Density-matrix bounds for CHSBr as the C–S bond stretches, (6e, 6o)

The model geometry is planar Cs, with these bond lengths in Å: C–S 1.60; C–Br 1.89; C–H 1.10. Angles: Br–C–S 126°, H–C–S 125°. From there C–S is set to r = 1.4, 1.6, 1.9, 2.3, 2.7, 3.2 and 4 Å, the pieces moving rigidly. At each point H is the Coulomb Hamiltonian of 6 electrons in the 6 natural orbitals of a ¹A′ CASSCF/cc-pVDZ solution, with 26 inner orbitals (20 a′, 6 a″) kept full. This finite model is defined by its integrals in double precision, and its lower bounds say nothing about the continuum.

Orbitals at 1.6 Å (Cs labels; main atomic weights):
1 (a′): σ(C–H); H 1s 36%, C 2s 32%, C 2p 23%
2 (a′): σ(C–S); S 3p 43%, C 2p 42%
3 (a″): π(C–S); S 3p 57%, C 2p 42%
4 (a″): π*(C–S); C 2p 54%, S 3p 42%
5 (a′): σ*(C–S); S 3p 41%, C 2s 27%
6 (a′): σ*(C–H); H 1s 52%, C 2p 30%

E(r) is H's lowest singlet eigenvalue, in millihartree (mEh) from −3008.330 hartree. The correlation energy will mean its depth below the restricted Hartree–Fock solution of H that is reached from Φ, the closed-shell determinant of these orbitals with most weight in that state. How do the lower bounds hold up along this path, and do MP2 or coupled cluster fall below them?

Energy bounds are rounded outwards (lower ones down, upper ones up), and MP2, CCSD and CCSD(T) energies towards E. The bounds' gaps, and the percentages that follow, come from the printed numbers.

⟨H⟩ is linear in the one- and two-electron density matrices (the moments), so its minimum under conditions that every state obeys is a lower bound, here certified in interval arithmetic. The minimizing moments are called the optimum. With annihilators a, occupations n = a†a and their total N, ⟨B†B⟩ ≥ 0 for any linear combination B of monomials aa (D), a†a† (Q) or a†a (G). For aaa (T1) or a†aa (T2), the three-electron terms cancel in ⟨B†B + BB†⟩ ≥ 0. The moments are spin-invariant, and obey the sum rules ⟨X(N − 6)⟩ = ⟨XS_z⟩ = 0 for X = 1 or a†a.

Full CI gives the trial state Ψ (¹A′), which is numerically exact, so the gaps below are the lower bounds' own slack.
r | natural occupations | weight of Φ | correlation energy | E ≤
1.4 Å | 1.98 1.98 1.95 0.05 0.02 0.02 | 0.96 | 65.2 | −19.239
1.6 Å | 1.98 1.97 1.92 0.08 0.02 0.02 | 0.94 | 78.0 | −79.006
1.9 Å | 1.98 1.95 1.84 0.16 0.05 0.02 | 0.89 | 101 | −46.758
2.3 Å | 1.98 1.86 1.65 0.35 0.14 0.02 | 0.76 | 122 | 29.242
2.7 Å | 1.98 1.64 1.32 0.68 0.37 0.02 | 0.53 | 118 | 75.700
3.2 Å | 1.98 1.32 1.09 0.91 0.68 0.02 | 0.31 | 120 | 93.958
4 Å | 1.98 1.09 1.02 0.98 0.91 0.02 | 0.21 | 126 | 98.367

Lower bounds, with each gap as a share of the correlation energy:
r | DQ | DQG | DQG+T1 | DQG+T1+T2
1.4 Å | −223 (313%) | −23.98 (7.3%) | −20.081 (1.3%) | −19.362 (0.19%)
1.6 Å | −316 (304%) | −85.10 (7.8%) | −80.250 (1.6%) | −79.219 (0.27%)
1.9 Å | −356 (306%) | −55.63 (8.8%) | −49.16 (2.4%) | −47.307 (0.54%)
2.3 Å | −407 (358%) | 17.25 (9.8%) | 25.42 (3.1%) | 27.966 (1.0%)
2.7 Å | −472 (464%) | 66.17 (8.1%) | 72.78 (2.5%) | 74.754 (0.80%)
3.2 Å | −539 (527%) | 88.39 (4.6%) | 92.869 (0.91%) | 93.775 (0.15%)
4 Å | −610 (562%) | 95.94 (1.9%) | 98.084 (0.22%) | 98.352 (0.012%)
mean seconds | 0.08 | 0.2 | 0.3 | 1.1

Next is the DQG optimum, uncertified. An eigenvalue is the least value of a condition's mean square over B with coefficients of norm 1 (– if above −10⁻⁵).
r | DQG gap | largest difference from Ψ's occupations | T1 eigenvalue | T2 eigenvalue | gap closed by T1
1.4 Å | 4.741 | 0.0048 | −0.0040 | −0.0063 | 82%
1.6 Å | 6.094 | 0.0082 | −0.0054 | −0.0085 | 80%
1.9 Å | 8.872 | 0.012 | −0.0095 | −0.015 | 73%
2.3 Å | 11.992 | 0.031 | −0.021 | −0.033 | 68%
2.7 Å | 9.53 | 0.032 | −0.031 | −0.053 | 69%
3.2 Å | 5.568 | 0.060 | −0.051 | −0.088 | 80%
4 Å | 2.427 | 0.040 | −0.060 | −0.10 | 88%

At 1.6 Å, Ψ has the leading weights |222000⟩ 0.938, |220200⟩ 0.032, |211110⟩ 0.010 (digits are occupations of that point's natural orbitals, in order). The DQG optimum violates T1, for example on orbitals 1 [σ(C–H)], 3 [π(C–S)] and 4 [π*(C–S)]. For B = a₄↑a₃↑a₁↑ (braces are anticommutators), {B†, B} = n₁↑n₃↑n₄↑ + (1−n₁↑)(1−n₃↑)(1−n₄↑) = 1 − n₁↑ − n₃↑ − n₄↑ + n₁↑n₃↑ + n₁↑n₄↑ + n₃↑n₄↑ has the mean 0.0007 in Ψ, but −0.0013 in that optimum. Alone, this inequality gives E ≥ −85.01, closing 1.5% of the gap.

That optimum also violates T2, for example on orbitals 2 [σ(C–S)], 3 [π(C–S)], 4 [π*(C–S)] and 5 [σ*(C–S)]. Take B₁ = a†₃↓a₄↑a₂↑ and B₂ = a†₄↓a₅↑a₄↑.
rounded mean of | Ψ | DQG
{B₁†, B₁} = n₂↑(1−n₃↓)n₄↑ + (1−n₂↑)n₃↓(1−n₄↑) = n₃↓ − n₂↑n₃↓ + n₂↑n₄↑ − n₃↓n₄↑ | 0.0386 | 0.0429
{B₂†, B₂} = n₄↑(1−n₄↓)n₅↑ + (1−n₄↑)n₄↓(1−n₅↑) | 0.0043 | 0.0018
{B₁†, B₂} = −[n₄↑ + (1−n₄↑)]a†₂↑a†₄↓a₅↑a₃↓ = −a†₂↑a†₄↓a₅↑a₃↓ | 0.0096 | 0.0115
In the last column the cross term's size exceeds the Cauchy–Schwarz limit √(0.0429×0.0018) = 0.0088. For B = B₁ − 3B₂, ⟨B†B + BB†⟩ = 0.0429 + 9×0.0018 − 6×0.0115 = −0.0099, against 0.0197 in Ψ. Alone, this 2×2 block gives E ≥ −85.04, closing 1.0% of the gap.

At 2.3 Å, where the DQG gap is largest in mEh, Ψ has the leading weights |222000⟩ 0.762, |220200⟩ 0.131, |211110⟩ 0.046. The DQG optimum violates T1, for example on orbitals 2 [σ(C–S)], 3 [π(C–S)], 4 [π*(C–S)] and 5 [σ*(C–S)]. Take B₁ = a₅↑a₃↓a₃↑ and B₂ = a₄↓a₃↑a₂↑.
rounded mean of | Ψ | DQG
{B₁†, B₁} = n₃↑n₃↓n₅↑ + (1−n₃↑)(1−n₃↓)(1−n₅↑) = 1 − n₃↑ − n₃↓ − n₅↑ + n₃↑n₃↓ + n₃↑n₅↑ + n₃↓n₅↑ | 0.162 | 0.156
{B₂†, B₂} = n₂↑n₃↑n₄↓ + (1−n₂↑)(1−n₃↑)(1−n₄↓) | 0.003 | −0.002
{B₁†, B₂} = −[n₃↑ + (1−n₃↑)]a†₃↓a†₅↑a₄↓a₂↑ = −a†₃↓a†₅↑a₄↓a₂↑ | 0.012 | 0.033
The last column's −0.002 for B₂ is already impossible, and the cross term makes it worse. For B = B₁ − 3B₂, ⟨B†B + BB†⟩ = 0.156 − 9×0.002 − 6×0.033 = −0.060, against 0.117 in Ψ. Alone, this 2×2 block gives E ≥ 17.72, closing 3.9% of the gap.

That optimum also violates T2, for example on orbitals 2 [σ(C–S)], 4 [π*(C–S)] and 5 [σ*(C–S)]. Take B₁ = a†₂↓a₅↑a₂↑ and B₂ = a†₄↓a₅↑a₄↑.
rounded mean of | Ψ | DQG
{B₁†, B₁} = n₂↑(1−n₂↓)n₅↑ + (1−n₂↑)n₂↓(1−n₅↑) = n₂↓ − n₂↑n₂↓ + n₂↑n₅↑ − n₂↓n₅↑ | 0.018 | 0.010
{B₂†, B₂} = n₄↑(1−n₄↓)n₅↑ + (1−n₄↑)n₄↓(1−n₅↑) | 0.003 | −0.002
{B₁†, B₂} = [n₅↑ + (1−n₅↑)]a†₂↑a†₄↓a₄↑a₂↓ = a†₂↑a†₄↓a₄↑a₂↓ | 0.004 | 0.011
The last column's −0.002 for B₂ is already impossible, and the cross term makes it worse. For B = B₁ − B₂, ⟨B†B + BB†⟩ = 0.010 − 0.002 − 2×0.011 = −0.014, against 0.013 in Ψ. Alone, this 2×2 block gives E ≥ 17.63, closing 3.2% of the gap.

At 4 Å, Ψ has the leading weights |211110⟩ 0.244, |222000⟩ 0.212, |220200⟩ 0.203. The DQG optimum violates T1, for example on orbitals 2 [σ(C–S)], 3 [π(C–S)], 4 [π*(C–S)] and 5 [σ*(C–S)]. Take B₁ = a₅↑a₃↓a₃↑ and B₂ = a₄↑a₃↑a₂↓.
rounded mean of | Ψ | DQG
{B₁†, B₁} = n₃↑n₃↓n₅↑ + (1−n₃↑)(1−n₃↓)(1−n₅↑) = 1 − n₃↑ − n₃↓ − n₅↑ + n₃↑n₃↓ + n₃↑n₅↑ + n₃↓n₅↑ | 0.374 | 0.483
{B₂†, B₂} = n₂↓n₃↑n₄↑ + (1−n₂↓)(1−n₃↑)(1−n₄↑) | 0.165 | 0.023
{B₁†, B₂} = −[n₃↑ + (1−n₃↑)]a†₃↓a†₅↑a₄↑a₂↓ = −a†₃↓a†₅↑a₄↑a₂↓ | 0.247 | 0.178
In the last column the cross term's size exceeds the Cauchy–Schwarz limit √(0.483×0.023) = 0.105. For B = B₁ − 2B₂, ⟨B†B + BB†⟩ = 0.483 + 4×0.023 − 4×0.178 = −0.137, against 0.046 in Ψ. Alone, this 2×2 block gives E ≥ 96.00, closing 2.5% of the gap.

MP2, CCSD (iterated from the CISD amplitudes) and CCSD(T) are floating-point values for the same H, on the restricted Hartree–Fock solution that Φ relaxes to. A value below a lower bound is marked with the first rung that shows it. A – means that the method was not run, the reference being too poor, or did not converge. Unmarked values lie above E.
r | HOMO–LUMO gap (hartree) | MP2 | CCSD | CCSD(T)
1.4 Å | 0.69 | −5.5 | −18.89 | −19.053
1.6 Å | 0.56 | −62.1 | −78.20 | −78.64
1.9 Å | 0.42 | −22.2 | −44.0 | −45.94
2.3 Å | 0.34 | 100.9 | 41.4 | 24.0 < DQG+T1
2.7 Å | 0.36 | 171.2 | 89.1 | 67.4 < DQG+T1
3.2 Å | 0.36 | 196.1 | – | –
4 Å | 0.35 | 207.6 | – | –
CCSD(T) is below this H's exact energy at 2.3 Å and 2.7 Å, at 2.7 Å by at least 74.754 − 67.4 = 7.354 mEh (6.2% of the correlation energy).

One point's lower bound and another's upper bound enclose E(4 Å) − E(1.6 Å), which the trial energies put at 177.373.
conditions | at least | at most | width over that
DQG | 95.94 − (−79.006) = 174.946 | 98.367 − (−85.10) = 183.467 | 4.8%
DQG+T1 | 98.084 − (−79.006) = 177.09 | 98.367 − (−80.250) = 178.617 | 0.86%
DQG+T1+T2 | 98.352 − (−79.006) = 177.358 | 98.367 − (−79.219) = 177.586 | 0.13%
DQG proves that 1.6 Å is the lowest of these points in this orbital space, whereas DQ cannot rule out 1.4 Å, 1.9 Å, 2.3 Å, 2.7 Å, 3.2 Å or 4 Å.